The one-dimensional soft-Coulomb model of C³⁺

Three electrons on a continuous line repel by w(r) = 1/√(r² + 0.25), in atomic units. A nucleus of charge 6 attracts each with v(x) = −6/√(x² + 0.25). E is the lowest doublet, and E′ the second doublet.

Bounds, including those on v, orbital energies and Onsager's cost, are rounded outwards (lower ones down, upper ones up). Gaps and the percentage recovered come from the printed numbers.

Cutting the line at ±7 with Neumann conditions can only lower E, and v ≥ −0.855 outside. With one, two or three electrons out there, their repulsion dropped and the rest bounded as below, the energy is at least −17.116 − 0.855 = −17.971, −9.343 − 2 × 0.855 = −11.053 or −3 × 0.855 = −2.565. So a lower bound for |x| < 7 holds on the whole line, up to −17.971.

At the nucleus, v(0) = −12. Inside the cuts, orbitals 1 to 8 have energies of at least −9.343, −5.438, −3.479, −2.378, −1.721, −1.302, −1.043, −0.864. Dropping w gives E ≥ −2 × 9.343 − 5.438 = −24.124.

Onsager: w is positive definite, so the three electrons with countercharge 2.2 at 0 have energy ≥ 0, self-terms included. In place of their repulsion, v becomes −3.8/√(x² + 0.25), at a cost of ½(3 + 2.2²)w(0) ≤ 7.840. The new levels inside the cuts give E ≥ −2 × 5.600 − 2.870 − 7.840 = −21.910, recovering 59% of w's effect (about 3.78).

A preliminary trial state gives E ≤ −20.33. Bazley's inequality w ≥ P[P(w + c)⁻¹P]⁻¹P − c holds for any projection P and shift c > 0. If P keeps the orbital products with energy under the cutoff −20.33 + 3c, all others stay at or above −20.33, and a finite matrix gives the bound. Projected singly, the pairs in the orbitals (1,1,2), even or odd under exchange, would trade means for harmonic means:
pair | number | ⟨w⟩ | 1/⟨1/(w + 0.2)⟩ − 0.2
(1,1) even | 1 | 1.587 | 1.497
(1,2) odd | 1.5 | 1.242 − 0.182 ≈ 1.060 | 0.974
(1,2) even | 0.5 | 1.242 + 0.182 ≈ 1.424 | 1.288
First order is about −24.124 + 1.587 + 1.5 × 1.060 + 0.5 × 1.424 ≈ −20.235. The cutoff −19.73 keeps six doublets and gives −20.504. The best trial state's main configurations in the first eight orbitals have these uncertified weights.
orbitals | energy | in that matrix's lowest state | in the best trial state (hard-wall orbitals)
(1,1,2) | −2 × 9.343 − 5.438 = −24.124 | 0.9832 | 0.9698
(1,1,4) | −2 × 9.343 − 2.378 = −21.064 | 0.0159 | 0.0207
(1,2,3) | −9.343 − 5.438 − 3.479 = −18.260 | left out | 0.0057
(1,1,6) | −2 × 9.343 − 1.302 = −19.988 | 0.0008 | 0.0014
(1,1,8) | −2 × 9.343 − 0.864 = −19.550 | left out | 0.0006
(1,2,5) | −9.343 − 5.438 − 1.721 = −16.502 | left out | 0.0004
all others | – | 0.0001 | 0.0014

Rayleigh–Ritz with walls at ±7 gives upper bounds, and gaps are relative to w's effect, 3.78.
c | cutoff | Neumann states | lower | upper | gap | time
0.2 | −19.73 | 6 | −20.51 | −20.29 | 5.8% | 40 ms
1 | −17.33 | 15 | −20.400 | −20.330 | 1.9% | 50 ms
2 | −14.33 | 41 | −20.361 | −20.335 | 0.69% | 70 ms
3 | −11.33 | 109 | −20.350 | −20.338 | 0.32% | 80 ms
5 | −5.33 | 481 | −20.3432 | −20.3400 | 0.085% | 0.22 s
7 | 0.67 | 1450 | −20.3416 | −20.3404 | 0.032% | 1.5 s
With fewer states, Neumann cuts at ±1 give −21.317 inside but only −22.853 outside, and walls there give −17.840. Neumann cuts at ±3 give −20.344 inside and −19.089 outside, and walls there give −20.338. Altogether −20.3416 ≤ E ≤ −20.3404.

The same method encloses the other state.
state | bound without w (inside the cuts) | main orbitals and weight | lower | upper | minus E
second doublet | −22.165 | (1,1,3), 92% | −18.9936 | −18.9913 | [1.3468, 1.3503]

Heavier nuclei give:
nuclear charge | E | E′ − E
7 | [−24.9513, −24.9475] | [1.7286, 1.7351]
8 | [−29.6569, −29.6553] | [2.1011, 2.1059]
10 | [−39.2993, −39.2973] | [2.8153, 2.8188]